One electron on the bare nuclei of C₄H₈O₂ (SMILES O=CCCCO)

The 14 nuclei of C₄H₈O₂ are fixed by this idealized Z-matrix, in bohr and degrees:
O1
C2 O1 2.3
C3 C2 2.85 O1 124
C4 C3 2.9 C2 113 O1 −5
C5 C4 2.9 C3 113 C2 −80
O6 C5 2.7 C4 113 C3 50
H7 C2 2.1 O1 121 C3 180
H8 C3 2.05 C2 107 O1 115
H9 C3 2.05 C2 108 O1 −130
H10 C4 2.05 C3 109 C2 160
H11 C4 2.05 C3 110 C2 45
H12 C5 2.05 C4 110 C3 170
H13 C5 2.05 C4 110 C3 −70
H14 O6 1.85 C5 108 C4 40
One nonrelativistic electron in ℝ³ has H = −½Δ − Σ Zᵢ/rᵢ in atomic units. We enclose the deepest levels of this ion, C₄H₈O₂⁴⁷⁺.

Bounds are rounded outwards (lower ones down, upper ones up). Percentages come from the printed numbers.

Near a nucleus Z, the other 13 attract by Φ + U₁ + U₂ + …, where the multipole Uₗ has the angular mean square (Mₗrˡ)²/(2l+1), so M₁ is the field. Its 1s level should be near e = −Z²/2 − Φ. Distances are shown rounded, but all sums use them unrounded.
O1: Φ = 6/2.3 + 6/4.55 + 6/5.33 + 6/6.30 + 8/5.30 + 1/3.83 + 1/5.75 + 1/5.91 + 1/7.26 + 1/4.86 + 1/7.50 + 1/7.83 + 1/3.86 ≈ 8.981, so e ≈ −40.981. The fields, 1.1 from C2, 0.29 from C3, 0.28 from O6, 0.21 from C4 and 9 more, combine to M₁ = 1.85; M₂ = 0.506 and M₃ = 0.216.
C2: Φ = 8/2.3 + 6/2.85 + 6/4.79 + 6/6.17 + 8/5.63 + 1/2.1 + 1/3.97 + 1/3.99 + 1/6.49 + 1/5.07 + 1/7.80 + 1/7.22 + 1/4.85 ≈ 11.032, so e ≈ −29.032. The fields, 1.5 from O1, 0.74 from C3, 0.26 from C4, 0.25 from O6 and 9 more, combine to M₁ = 1.57; M₂ = 0.667 and M₃ = 0.358.
C3: Φ = 8/4.55 + 6/2.85 + 6/2.9 + 6/4.84 + 8/5.54 + 1/4.19 + 2×1/2.05 + 1/4.06 + 1/4.08 + 1/6.59 + 1/5.45 + 1/5.48 ≈ 10.839, so e ≈ −28.839. The fields, 0.74 from C2, 0.71 from C4, 0.39 from O1, 0.26 from O6 and 9 more, combine to M₁ = 1.31; M₂ = 0.222 and M₃ = 0.225.
C4: Φ = 8/5.33 + 6/4.79 + 2×6/2.9 + 8/4.67 + 1/6.68 + 1/4.06 + 1/4.14 + 2×1/2.05 + 2×1/4.08 + 1/4.74 ≈ 10.917, so e ≈ −28.917. The fields, 0.71 from C3, 0.71 from C5, 0.37 from O6, 0.28 from O1 and 9 more, combine to M₁ = 1.27; M₂ = 0.207 and M₃ = 0.217.
C5: Φ = 8/6.30 + 6/6.17 + 6/4.84 + 6/2.9 + 8/2.7 + 1/7.97 + 1/6.54 + 1/5.14 + 1/4.03 + 1/4.11 + 2×1/2.05 + 1/3.71 ≈ 10.723, so e ≈ −28.723. The fields, 1.1 from O6, 0.71 from C4, 0.26 from C3, 0.24 from H12 and 9 more, combine to M₁ = 1.43; M₂ = 0.297 and M₃ = 0.269.
O6: Φ = 8/5.30 + 6/5.63 + 6/5.54 + 6/4.67 + 6/2.7 + 1/7.21 + 1/7.54 + 1/5.70 + 1/6.37 + 1/5.42 + 2×1/3.85 + 1/1.85 ≈ 9.014, so e ≈ −41.014. The fields, 0.82 from C5, 0.29 from H14, 0.28 from O1, 0.27 from C4 and 9 more, combine to M₁ = 1.58; M₂ = 0.307 and M₃ = 0.167.

Cutting space into disjoint balls and their exterior, with Neumann conditions, lowers every level. For a nucleus alone in a ball of radius d, the slopes of hydrogen's regular s and p solutions at Zd give floors, in units of Z²: O (d = 0.9) has its first two levels above −0.501×64 and −0.167×64; C (d = 0.9) has its first two levels above −0.504×36 and −0.183×36; H (d = 0.5) has no level under −3.056. In O1's ball the others attract by at most Σ Z/(distance − 0.9) ≈ 6/1.4 + 6/3.65 + 6/4.43 + 6/5.40 + 8/4.40 + 1/2.93 + 1/4.85 + 1/5.01 + 1/6.36 + 1/3.96 + 1/6.60 + 1/6.93 + 1/2.96, which rounds up to 12.1. The exterior's potential is harmonic, so it is lowest on some ball's surface. For each ball, here are that attraction, the floors under its first two levels, and the floor under the potential on its surface.
ball | others | first | second | surface
O1 | 12.1 | −44.2 | −22.8 | −21.0
C2 | 15.7 | −33.9 | −22.3 | −22.4
C3, C4, C5 | 14.9 | −33.1 | −21.5 | −21.6
O6 | 12.0 | −44.1 | −22.7 | −20.9
H14 (the worst H) | 15.6 | −18.7 | – | −17.6
So at most 6 levels lie under ρ = −22.8, set by O1's second level, and the ground energy is at least −44.2, against −1152 for the united atom.

With that count, Temple's lower bound lies about σ²/(−22.8 − e) under the energy of a trial function with variance σ². A plain 1s has σ² ≈ M₁²/Z² + 9M₂²/2Z⁴ + 45M₃²/Z⁶. The factor 1 + Σ Uₗ(1/(lZ²) + r/((l+1)Z)), over l ≤ L, cancels those multipoles and gains about 9M₁²/4Z⁴ + 15M₂²/2Z⁶ + 525M₃²/8Z⁸.
O1: σ² ≈ 1.85²/64 + 0.506²/910 + 0.216²/5825 ≈ 0.054, and with every remainder bounded it is at most 0.054, costing 0.054/18.2 = 0.0030. Polarizing gains 0.0019 + 7.3×10⁻⁶ + 1.8×10⁻⁷, and leaves σ² ≤ 0.00042, 4.0×10⁻⁵, 2.9×10⁻⁵ for L = 1, 2, 3.
C2: σ² ≈ 1.57²/36 + 0.667²/288 + 0.358²/1037 ≈ 0.070, and with every remainder bounded it is at most 0.072, costing 0.072/6.23 = 0.012. Polarizing gains 0.0043 + 7.2×10⁻⁵ + 5.0×10⁻⁶, and leaves σ² ≤ 0.0022, 0.00039, 0.00021 for L = 1, 2, 3.
C3: σ² ≈ 1.31²/36 + 0.222²/288 + 0.225²/1037 ≈ 0.048, and with every remainder bounded it is at most 0.049, costing 0.049/6.04 = 0.0081. Polarizing gains 0.0030 + 7.9×10⁻⁶ + 2.0×10⁻⁶, and leaves σ² ≤ 0.00036, 0.00015, 8.5×10⁻⁵ for L = 1, 2, 3.
C4: σ² ≈ 1.27²/36 + 0.207²/288 + 0.217²/1037 ≈ 0.045, and with every remainder bounded it is at most 0.046, costing 0.046/6.12 = 0.0075. Polarizing gains 0.0028 + 6.9×10⁻⁶ + 1.8×10⁻⁶, and leaves σ² ≤ 0.00031, 0.00013, 7.4×10⁻⁵ for L = 1, 2, 3.
C5: σ² ≈ 1.43²/36 + 0.297²/288 + 0.269²/1037 ≈ 0.057, and with every remainder bounded it is at most 0.058, costing 0.058/5.92 = 0.0098. Polarizing gains 0.0036 + 1.4×10⁻⁵ + 2.8×10⁻⁶, and leaves σ² ≤ 0.00058, 0.00021, 0.00013 for L = 1, 2, 3.
O6: σ² ≈ 1.58²/64 + 0.307²/910 + 0.167²/5825 ≈ 0.039, and with every remainder bounded it is at most 0.040, costing 0.040/18.2 = 0.0022. Polarizing gains 0.0014 + 2.7×10⁻⁶ + 1.1×10⁻⁷, and leaves σ² ≤ 0.00015, 2.1×10⁻⁵, 1.5×10⁻⁵ for L = 1, 2, 3.

Lehmann's method treats the 6 functions together: if (H−λ)(H−ρ) is negative on the span of m of them, m levels lie between λ and ρ. Terms between sites are bounded by Cauchy–Schwarz. This and Ritz's upper bounds take 0.9 s of interval arithmetic. The table has each level's enclosure without polarization, its widths before rounding as L grows, and the best enclosure.
level | near | L=0 | widths at L=1, 2, 3 | best | width/Φ
1 | O6 | [−41.0162, −41.0140] | 8×10⁻⁶, 1×10⁻⁶, 7×10⁻⁷ | [−41.0154069, −41.0154060] | 1×10⁻⁵%
2 | O1 | [−40.9838, −40.9807] | 2×10⁻⁵, 2×10⁻⁶, 1×10⁻⁶ | [−40.982692, −40.982689] | 3×10⁻⁵%
3 | C2 | [−29.043, −29.031] | 0.0003, 6×10⁻⁵, 3×10⁻⁵ | [−29.03597, −29.03592] | 0.0005%
4 | C4 | [−28.9249, −28.9174] | 5×10⁻⁵, 2×10⁻⁵, 1×10⁻⁵ | [−28.92030, −28.92028] | 0.0002%
5 | C3 | [−28.8472, −28.8390] | 6×10⁻⁵, 3×10⁻⁵, 2×10⁻⁵ | [−28.84211, −28.84208] | 0.0003%
6 | C5 | [−28.7327, −28.7229] | 0.0001, 3×10⁻⁵, 2×10⁻⁵ | [−28.72651, −28.72648] | 0.0003%

The O levels spread over at least 0.0327, from O6 up to O1. The C levels spread over at least 0.309, from C2 up to C5. To more digits C2's e is in [−29.0315458, −29.0315457], so level 3 lies between 0.00437 and 0.00443 below it. The balls' −44.2 was 7.8% too low.